LiH₂⁴⁺ as an isosceles triangle: a lower bound from the local energy, built term by term

An electron moves around these fixed nuclei, with positions (x, y, z) in bohr:
  1: charge 3 at (−0.1, 0, 0)
  2: charge 1 at (0.6, −0.9, 0)
  3: charge 1 at (1.3, 0, 0)
E is the ground-state energy. In atomic units, without the constant repulsion between the nuclei, H = −∇²/2 + V, where V is the sum over the nuclei of −(charge)/(distance from the nucleus). Write Δ for ∇².
A variational calculation with many Gaussians gives E ≈ −6.130 (computed). The task is to prove a lower bound without a basis set.

Terms that are alike share a coefficient, and are written as sums:
  Σ is over all the nuclei
  Σ_A is over nucleus 1
  Σ_B is over nucleus 2
  Σ_C is over nucleus 3
  Σ_K is over the pair (1, 2), 1.1 apart
  Σ_L is over the pair (2, 3), 1.1 apart
  Σ_M is over the pair (1, 3), 1.4 apart
  Σ_T is over the triple (1, 2, 3)
Inside a sum, a, b and d are the electron's distances from the first, second and third nucleus. So |∇a| = 1 and Δa = 2/a, and c = ∇a·∇b is the cosine of the angle between the directions to the two nuclei. Also r² = x² + y² + z².

The local energy of φ = exp(−S) is
  W = Hφ/φ = V + ΔS/2 − |∇S|²/2.
For any state ψ, integration by parts gives ⟨ψ|H − W|ψ⟩ = ∫|∇ψ − ψ∇φ/φ|²/2 ≥ 0, so E ≥ inf W (Barta's inequality). Here S must be finite inside the region. It may have cusps, but no kink across a surface, which would add a delta function to W. W is concave in the coefficients of S, so optimizing them is a convex problem with one constraint for each configuration, and only a few constraints are active. Adding a multiple of f to S changes W at the rate Δf/2 − ∇S·∇f. It can raise the best bound by at most its coefficient times the sum of these rates, weighted by the active constraints' Lagrange multipliers. Limits are for ε → 0⁺. Where W diverges, the constraint is that its leading coefficient is not negative, and the rates are those of that coefficient. The rates use the printed coefficients. Multipliers and optimized values are only computed. The multipliers add up to 1, apart from those where W diverges, and negligible ones are left out. “Proved” means that W ≥ the bound was verified for all configurations by interval arithmetic on boxes, with 1/r as a coordinate far away, and with each pole bounded through its coefficient. Proved bounds are rounded down, and the gaps and their percentages come from the bounds and E as printed.

Start with S = α Σ_A(a) + β Σ_B(a) + γ Σ_C(a), a product of orbitals on all the nuclei. W's poles at the nuclei must not be negative, so α ≥ 3, β ≥ 1 and γ ≥ 1. But far away all the ∇a are parallel, so |∇S|² tends to at least 25, and the best bound is only −25/2. S needs each cusp only near its own nucleus.

Each new term comes from a scan of simple ones, with additive constants sized from the variational calculation. Every candidate in turn is added, with all the coefficients roughly optimized, and one is picked by how close its bound comes to the computed E, with a penalty for a long formula. The other candidates shown are sampled afterwards, favouring those that gain, but leaving out any that beat it or nearly tie. Pairs of the candidates shown are tried too, though some may be skipped. A pair is kept only if it looks clearly better than those tried that include the term picked and have no tiny coefficient. The search also tries dropping a term that it added earlier. These tries are reported only when they are adopted.

Round 1. About 320 candidates are tried for a term δf, including these:
  f = ln(10 Σ_A(exp(−1.5a)) + Σ_B(exp(−1.5a)) + Σ_C(exp(−1.5a))).
  f = ln(Σ(exp(−3a))), for which, with m for the sum, ∇m = Σ((−3 exp(−3a))∇a), Δm = Σ((9 − 6/a) exp(−3a)) and Δf = Δm/m − |∇m|²/m².
  f = Σ_L(1/(a + b)), Δf = Σ_L(−2/(a(a + b)²) − 2/(b(a + b)²) + 4(1 + c)/(a + b)³).
  f = ln(Σ(1/(1 + a²))), for which, with m for the sum, ∇m = Σ((−2a/(1 + a²)²)∇a), Δm = Σ(8a²/(1 + a²)³ − 6/(1 + a²)²) and Δf = Δm/m − |∇m|²/m².
  f = Σ_M(ln(0.5 + ab)), Δf = Σ_M(2a/(b(0.5 + ab)) + 2b/(a(0.5 + ab)) + 2c/(0.5 + ab) − a²/(0.5 + ab)² − b²/(0.5 + ab)² − 2abc/(0.5 + ab)²).
  f = x/(0.05 + r²)², Δf = 24r²x/(0.05 + r²)⁴ − 20x/(0.05 + r²)³.
With all the coefficients optimized again:
  f | best δ | bound
  ln(10 Σ_A(exp(−1.5a)) + Σ_B(exp(−1.5a)) + Σ_C(exp(−1.5a))) | −2.1 | −6.23
  ln(Σ(exp(−3a))) | −0.42 | −6.41
  Σ_L(1/(a + b)) | −0.36 | −11.41
  ln(Σ(1/(1 + a²))) | no gain (meaning under about 1% of what is left to gain)
  Σ_M(ln(0.5 + ab)) | 0.67 | −9.08
  x/(0.05 + r²)² | no gain
Keep ln(10 Σ_A(exp(−1.5a)) + Σ_B(exp(−1.5a)) + Σ_C(exp(−1.5a))), so that S = α Σ_A(a) + β Σ_B(a) + γ Σ_C(a) + δ ln(10 Σ_A(exp(−1.5a)) + Σ_B(exp(−1.5a)) + Σ_C(exp(−1.5a))).
With δ = −2, γ = 0.03, β = 0.05 and α = 0.11, E ≥ −6.234 is proved, which leaves a gap of 0.10 to the computed E.
At the optimum, the active constraints are:
  (1) (0.25, −0.21, 0.45), 0.61 from nucleus 1: multiplier 0.66
  (2) (−0.26, 0.1, 0), 0.19 from nucleus 1: multiplier 0.34

Round 2. About 320 candidates are tried for a term ηf, including these:
  f = Σ_L(ln(0.5 + ab)), Δf = Σ_L(2a/(b(0.5 + ab)) + 2b/(a(0.5 + ab)) + 2c/(0.5 + ab) − a²/(0.5 + ab)² − b²/(0.5 + ab)² − 2abc/(0.5 + ab)²).
  f = ln(0.7 Σ_A(exp(−6a)) + Σ_B(exp(−6a)) + Σ_C(exp(−6a))).
  f = y/√(0.2 + r²), Δf = 3r²y/((0.2 + r²)²√(0.2 + r²)) − 5y/((0.2 + r²)√(0.2 + r²)).
  f = Σ_B(ln(0.05 + a²)), Δf = Σ_B(6/(0.05 + a²) − 4a²/(0.05 + a²)²).
  f = y/√(0.05 + r²), Δf = 3r²y/((0.05 + r²)²√(0.05 + r²)) − 5y/((0.05 + r²)√(0.05 + r²)).
  f = Σ_K(a/(1 + b)), Δf = Σ_K(2/(a(1 + b)) − 2a/(b(1 + b)²) − 2c/(1 + b)² + 2a/(1 + b)³).
  f = Σ_K(ln(a + b)), Δf = Σ_K(2/(a(a + b)) + 2/(b(a + b)) − 2(1 + c)/(a + b)²).
With all the coefficients optimized again:
  f | rates at (1), (2) | weighted sum | best η | bound
  Σ_L(ln(0.5 + ab)) | 1.15, −2.76 | −0.18 | −0.11 | −6.216
  ln(0.7 Σ_A(exp(−6a)) + Σ_B(exp(−6a)) + Σ_C(exp(−6a))) | 11, −13 | 2.8 | 0.0044 | −6.222
  y/√(0.2 + r²) | 1.2, −4.0 | −0.57 | −0.0078 | −6.227
  Σ_B(ln(0.05 + a²)) | 1.4, −3.9 | −0.40 | −0.022 | −6.225
  y/√(0.05 + r²) | 1.1, −6.3 | −1.4 | −0.0059 | −6.226
  Σ_K(a/(1 + b)) | −0.66, 0.83 | −0.15 | −0.27 | −6.199
  Σ_K(ln(a + b)) | −0.36, −0.96 | −0.56 | −0.091 | −6.186
Keep Σ_K(ln(a + b)), so that S = α Σ_A(a) + β Σ_B(a) + γ Σ_C(a) + δ ln(10 Σ_A(exp(−1.5a)) + Σ_B(exp(−1.5a)) + Σ_C(exp(−1.5a))) + η Σ_K(ln(a + b)).
With η = −0.09, δ = −2, γ = 0.03, β = 0.123 and α = 0.17, E ≥ −6.189 is proved, which leaves a gap of 0.059.
At the optimum, the active constraints are:
  (1) (−0.26, 0.18, 0), 0.24 from nucleus 1: multiplier 0.43
  (2) (0.22, −0.36, 0), 0.48 from nucleus 1: multiplier 0.36
  (3) (0.13, 0.52, 0), 0.57 from nucleus 1: multiplier 0.21

Round 3. About 320 candidates are tried for a term ζf, including these:
  f = xy/(0.05 + r²), Δf = 8r²xy/(0.05 + r²)³ − 14xy/(0.05 + r²)².
  f = Σ_L(ln(a² + b²)), Δf = Σ_L(12/(a² + b²) − 4a²/(a² + b²)² − 4b²/(a² + b²)² − 8abc/(a² + b²)²).
  f = x/(0.5 + r²)², Δf = 24r²x/(0.5 + r²)⁴ − 20x/(0.5 + r²)³.
  f = Σ_L(ln(0.05 + ab)), Δf = Σ_L(2a/(b(0.05 + ab)) + 2b/(a(0.05 + ab)) + 2c/(0.05 + ab) − a²/(0.05 + ab)² − b²/(0.05 + ab)² − 2abc/(0.05 + ab)²).
  f = Σ_K((a − b)⁴), Δf = Σ_K(8(a − b)³/a − 8(a − b)³/b + 24(1 − c)(a − b)²).
  f = Σ_M(ln(a + b)), Δf = Σ_M(2/(a(a + b)) + 2/(b(a + b)) − 2(1 + c)/(a + b)²).
With all the coefficients optimized again:
  f | rates at (1), (2), (3) | weighted sum | best ζ | bound
  xy/(0.05 + r²) | 12, 7.1, −2.9 | 7.1 | 0.0016 | −6.181
  Σ_L(ln(a² + b²)) | −3.15, 5.09, −1.34 | 0.20 | 0.0060 | −6.186
  x/(0.5 + r²)² | 11, −5.3, −1.4 | 2.5 | 0.0077 | −6.174
  Σ_L(ln(0.05 + ab)) | −3.3, 5.8, −1.2 | 0.42 | 0.011 | −6.183
  Σ_K((a − b)⁴) | −20, 0.86, 1.2 | −8.0 | −0.0025 | −6.174
  Σ_M(ln(a + b)) | −0.98, 0.61, −0.71 | −0.35 | −0.079 | −6.172
Keep Σ_M(ln(a + b)), so that S = α Σ_A(a) + β Σ_B(a) + γ Σ_C(a) + δ ln(10 Σ_A(exp(−1.5a)) + Σ_B(exp(−1.5a)) + Σ_C(exp(−1.5a))) + η Σ_K(ln(a + b)) + ζ Σ_M(ln(a + b)).
With ζ = −0.08, η = −0.06, δ = −2, γ = 0.08, β = 0.1025 and α = 0.1982, E ≥ −6.173 is proved, which leaves a gap of 0.043.
At the optimum, the active constraints are:
  (1) (0.2, −0.21, 0.62), 0.72 from nucleus 1: multiplier 0.919
  (2) (−0.35, 0.17, 0), 0.30 from nucleus 1: multiplier 0.08
  (3) (0.35, −0.08, 0), 0.46 from nucleus 1: multiplier 0.001
  (4) (ε − 0.1, 0, 0), on nucleus 1: εW → α − 1.46δ + 0.877η + 0.714ζ − 3 (to three digits), multiplier 1.4

Round 4. About 320 candidates are tried for a term κf, including these:
  f = Σ_B(ln(0.1 + a)), Δf = Σ_B(2/(a(0.1 + a)) − 1/(0.1 + a)²).
  f = Σ_L((a − b)³), Δf = Σ_L(−6a²/b + 30a + 6b²/a − 30b − 12ac + 12bc).
  f = ln(Σ(exp(−1.5a))), for which, with m for the sum, ∇m = Σ((−1.5 exp(−1.5a))∇a), Δm = Σ((2.25 − 3/a) exp(−1.5a)) and Δf = Δm/m − |∇m|²/m².
  f = ln(Σ_A(exp(−3a)) + 0.5 Σ_B(exp(−3a)) + Σ_C(exp(−3a))).
  f = Σ_K((a − b)⁴).
The rates are left out, because not all their weighted sums are reliable.
With all the coefficients optimized again:
  f | best κ | bound
  Σ_B(ln(0.1 + a)) | −0.0027 | −6.171
  Σ_L((a − b)³) | −0.0058 | −6.168
  ln(Σ(exp(−1.5a))) | −0.067 | −6.164
  ln(Σ_A(exp(−3a)) + 0.5 Σ_B(exp(−3a)) + Σ_C(exp(−3a))) | 0.062 | −6.153
  Σ_K((a − b)⁴) | −0.0025 | −6.155
Keep ln(Σ_A(exp(−3a)) + 0.5 Σ_B(exp(−3a)) + Σ_C(exp(−3a))), so that S = α Σ_A(a) + β Σ_B(a) + γ Σ_C(a) + δ ln(10 Σ_A(exp(−1.5a)) + Σ_B(exp(−1.5a)) + Σ_C(exp(−1.5a))) + η Σ_K(ln(a + b)) + ζ Σ_M(ln(a + b)) + κ ln(Σ_A(exp(−3a)) + 0.5 Σ_B(exp(−3a)) + Σ_C(exp(−3a))).
With κ = 0.06, ζ = −0.07, η = −0.066, δ = −2.5, γ = 0.067, β = 0.088 and α = −0.357, E ≥ −6.155 is proved, which leaves a gap of 0.025.
At the optimum, the active constraints are:
  (1) (0.03, 0, 0.54), 0.56 from nucleus 1: multiplier 0.81
  (2) (0.29, −0.79, 0.5), 0.60 from nucleus 2: multiplier 0.15
  (3) (0.16, −0.17, 0), 0.31 from nucleus 1: multiplier 0.03
  (4) (0.34, −0.6, 0), 0.40 from nucleus 2: multiplier 0.01
  (5) (ε − 0.1, 0, 0), on nucleus 1: εW → α − 1.46δ + 0.877η + 0.714ζ − 2.91κ − 3 (to three digits), multiplier 1.2

Round 5. About 310 candidates are tried for a term νf, including these:
  f = Σ_T(ln(a² + b² + d²)).
  f = Σ_K(b/(0.1 + a)), Δf = Σ_K(2/(b(0.1 + a)) − 2b/(a(0.1 + a)²) − 2c/(0.1 + a)² + 2b/(0.1 + a)³).
  f = Σ_K(1/(a + b)), Δf = Σ_K(−2/(a(a + b)²) − 2/(b(a + b)²) + 4(1 + c)/(a + b)³).
One more from the sample is left out, because its weighted sum of rates is unreliable.
With all the coefficients optimized again:
  f | rates at (1), (2), (3), (4), (5) | weighted sum | best ν | bound
  Σ_T(ln(a² + b² + d²)) | −0.73, −1.3, 6.6, 3.0, 0 | −0.56 | no gain
  Σ_K(b/(0.1 + a)) | 6.3, 2.0, 23, 7.9, −110 | −130 | −0.000025 | −6.1529
  Σ_K(1/(a + b)) | 1.0, 0.81, −2.9, −2.9, −0.77 | −0.11 | −0.066 | −6.1480
Keep Σ_K(1/(a + b)), so that S = α Σ_A(a) + β Σ_B(a) + γ Σ_C(a) + δ ln(10 Σ_A(exp(−1.5a)) + Σ_B(exp(−1.5a)) + Σ_C(exp(−1.5a))) + η Σ_K(ln(a + b)) + ζ Σ_M(ln(a + b)) + κ ln(Σ_A(exp(−3a)) + 0.5 Σ_B(exp(−3a)) + Σ_C(exp(−3a))) + ν Σ_K(1/(a + b)).
With ν = −0.07, κ = 0.06, ζ = −0.07, η = −0.165, δ = −2.52, γ = 0.071, β = 0.12 and α = −0.3526, E ≥ −6.1486 is proved, which leaves a gap of 0.019.
At the optimum, the active constraints are:
  (1) (0.2, −0.1, 0), 0.32 from nucleus 1: multiplier 0.31
  (2) (−0.33, 0.49, 0), 0.54 from nucleus 1: multiplier 0.3
  (3) (0.28, −0.72, 0.34), 0.50 from nucleus 2: multiplier 0.14
  (4) (−0.28, 0.06, 0), 0.19 from nucleus 1: multiplier 0.13
  (5) (−0.3, 0.07, 0), 0.21 from nucleus 1: multiplier 0.1
  (6) (0.09, −0.17, 0.29), 0.39 from nucleus 1: multiplier 0.02

Round 6. About 310 candidates are tried for a term τf, including these:
  f = Σ_C(a²/(1 + a)), Δf = Σ_C(6/(1 + a) − 6a/(1 + a)² + 2a²/(1 + a)³).
  f = (x³ − 3xy²)/(0.5 + r²)³, Δf = −54x³/(0.5 + r²)⁴ + 162xy²/(0.5 + r²)⁴ + 48r²x³/(0.5 + r²)⁵ − 144r²xy²/(0.5 + r²)⁵.
  f = ln(0.7 Σ_A(exp(−6a)) + Σ_B(exp(−6a)) + Σ_C(exp(−6a))).
  f = xy/√(0.5 + r²), Δf = 3r²xy/((0.5 + r²)²√(0.5 + r²)) − 7xy/((0.5 + r²)√(0.5 + r²)).
  f = ln(Σ_A(exp(−1.5a)) + Σ_B(exp(−1.5a)) + 0.5 Σ_C(exp(−1.5a))).
  f = Σ_L(1/(a + b)).
With all the coefficients optimized again:
  f | rates at (1), (2), (3), (4), (5), (6) | weighted sum | best τ | bound
  Σ_C(a²/(1 + a)) | 2.72, −1.36, −0.0746, −2.00, −2.01, 1.13 | −0.014 | no gain
  (x³ − 3xy²)/(0.5 + r²)³ | −1.3, −7.7, 1.9, 5.9, 6.1, 1.5 | −1.0 | no gain
  ln(0.7 Σ_A(exp(−6a)) + Σ_B(exp(−6a)) + Σ_C(exp(−6a))) | −0.61, 8.3, −8.7, −12, −9.1, 3.2 | −1.3 | −0.0011 | −6.1468
  xy/√(0.5 + r²) | 0.69, 2.0, 1.0, 0.71, 0.80, 0.47 | 1.1 | 0.0032 | −6.1462
  ln(Σ_A(exp(−1.5a)) + Σ_B(exp(−1.5a)) + 0.5 Σ_C(exp(−1.5a))) | −1.2, 2.4, −0.59, −1.8, −1.1, −0.043 | −0.079 | −0.056 | −6.1438
  Σ_L(1/(a + b)) | −1.2, 0.46, −0.11, 0.68, 0.66, −0.39 | −0.10 | −0.0040 | −6.1477
Keep ln(Σ_A(exp(−1.5a)) + Σ_B(exp(−1.5a)) + 0.5 Σ_C(exp(−1.5a))), so that S = α Σ_A(a) + β Σ_B(a) + γ Σ_C(a) + δ ln(10 Σ_A(exp(−1.5a)) + Σ_B(exp(−1.5a)) + Σ_C(exp(−1.5a))) + η Σ_K(ln(a + b)) + ζ Σ_M(ln(a + b)) + κ ln(Σ_A(exp(−3a)) + 0.5 Σ_B(exp(−3a)) + Σ_C(exp(−3a))) + ν Σ_K(1/(a + b)) + τ ln(Σ_A(exp(−1.5a)) + Σ_B(exp(−1.5a)) + 0.5 Σ_C(exp(−1.5a))).
With τ = −0.056, ν = −0.06, κ = 0.05, ζ = −0.064, η = −0.156, δ = −2.15, γ = 0.068, β = 0.1147 and α = 0.085, E ≥ −6.1443 is proved, which leaves a gap of 0.014.

In all, S = 0.085 Σ_A(a) + 0.1147 Σ_B(a) + 0.068 Σ_C(a) − 2.15 ln(10 Σ_A(exp(−1.5a)) + Σ_B(exp(−1.5a)) + Σ_C(exp(−1.5a))) − 0.156 Σ_K(ln(a + b)) − 0.064 Σ_M(ln(a + b)) + 0.05 ln(Σ_A(exp(−3a)) + 0.5 Σ_B(exp(−3a)) + Σ_C(exp(−3a))) − 0.06 Σ_K(1/(a + b)) − 0.056 ln(Σ_A(exp(−1.5a)) + Σ_B(exp(−1.5a)) + 0.5 Σ_C(exp(−1.5a)))
gives E ≥ −6.1443. The gap is 0.23% of the binding energy, −E.